A two-electron InSb quantum dot in a magnetic field

Two electrons move in a continuous plane with ħω₀ = 0.5 meV of parabolic confinement and a perpendicular field of 0.02 T. InSb is modelled by one band with m* = 0.014, dielectric constant 16.8 and |g*| = 51, taking 1 hartree = 27211.4 meV and μ_B = 0.057884 meV/T as exact. Is the ground state a singlet or a triplet?

Bounds on ε, on energies and on the fields at which levels change order are rounded outwards (lower ones down, upper ones up). Percentages come from the printed bounds.

In meV, ½ħω_c = 0.057884 × 0.02/0.014 = 0.0826914, ħω = √(0.5² + 0.0826914²) = 0.506792, and the effective hartree is 27211.4 × 0.014/16.8² = 1.34977. So the relative motion is p² + r²/4 + λ/r with λ = √(1.34977/0.506792) = 1.63198. If λ/r raises its lowest level of angular momentum m by ε, the energy is 0.506792(2 + m + ε) − 0.0826914m, less 51 × 0.057884 × 0.02 = 0.059042 for the triplets of odd m. Only m ≥ 0 can win.

In the free state, Bazley gives ε ≥ min(λ/⟨r⟩, 2), and first order ε ≤ λ⟨r⟩/(2m + 1). The tangent 1/r ≥ 3/2a − r²/2a³ leaves an oscillator.
m | ⟨r⟩ | Bazley | a | tangent | first order
0 | √(π/2) | 1.302 | 1.8 | 1.3600 + 1(√0.4403 − 1), so 1.023 | 2.046
1 | (3/2)√(π/2) | 0.868 | 2.2 | 1.1127 + 2(√0.6935 − 1), so 0.778 | 1.023
2 | (15/8)√(π/2) | 0.694 | 2.6 | 0.9415 + 3(√0.8143 − 1), so 0.648 | 0.768

Now let f be that state times n powers of r. Rayleigh–Ritz gives upper bounds, and the inner projection λ/r ≥ λ|g⟩⟨g|r|g⟩⁻¹⟨g|, on the functions g = (free Hamiltonian − energy)f, gives lower ones.
m | at λ = 0 | simple bounds | n = 8
0 | 1.014 | [1.673, 2.051] | [1.76083, 1.76084]
1 | 1.379 | [1.818, 1.898] | [1.85821, 1.85822]
2 | 1.862 | [2.213, 2.252] | [2.23642, 2.23643]
The tangent at a = 2.9 puts m = 3 above 2.514 even with the Zeeman term, and rises by about 0.39 for each further m. So the ground state is the m = 0 singlet, with the m = 1 triplet 0.09737 to 0.09739 meV higher. Of the listed m, the simple bounds would leave m = 0 and 1 open.

The first five m have these energies at other fields, where a higher m may lie lower.
B (T) | ħω | λ | m = 0 | m = 1 | m = 2 | m = 3 | m = 4
0 | √(0.25 + 0²) = 0.5000 | 1.643 | [1.741, 1.742] | [1.976, 1.977] | [2.372, 2.373] | [2.814, 2.815] | [3.277, 3.278]
0.005 | √(0.25 + 0.02067²) = 0.5004 | 1.642 | [1.742, 1.743] | [1.942, 1.943] | [2.332, 2.333] | [2.740, 2.741] | [3.197, 3.198]
0.01 | √(0.25 + 0.04135²) = 0.5017 | 1.640 | [1.746, 1.747] | [1.911, 1.912] | [2.296, 2.297] | [2.670, 2.671] | [3.122, 3.123]
0.03 | √(0.25 + 0.12404²) = 0.51516 | 1.619 | [1.785, 1.786] | [1.816, 1.817] | [2.190, 2.191] | [2.434, 2.435] | [2.876, 2.877]
0.04 | √(0.25 + 0.1654²) = 0.5266 | 1.601 | [1.818, 1.819] | [1.785, 1.786] | [2.157, 2.158] | [2.342, 2.343] | [2.782, 2.783]
0.06 | √(0.25 + 0.2481²) = 0.5582 | 1.555 | [1.909, 1.910] | [1.754, 1.755] | [2.130, 2.131] | [2.202, 2.203] | [2.649, 2.650]

These selected pairs of levels provably change order:
m | n | between (T) | width/upper end | time
0 and 1 | 2 | 0.03453 and 0.03548 | 2.7% | 0.24 s
0 and 1 | 3 | 0.03489 and 0.03491 | 0.057% | 0.24 s
1 and 3 | 8 | 0.22786 and 0.22787 | 0.0044% | 0.26 s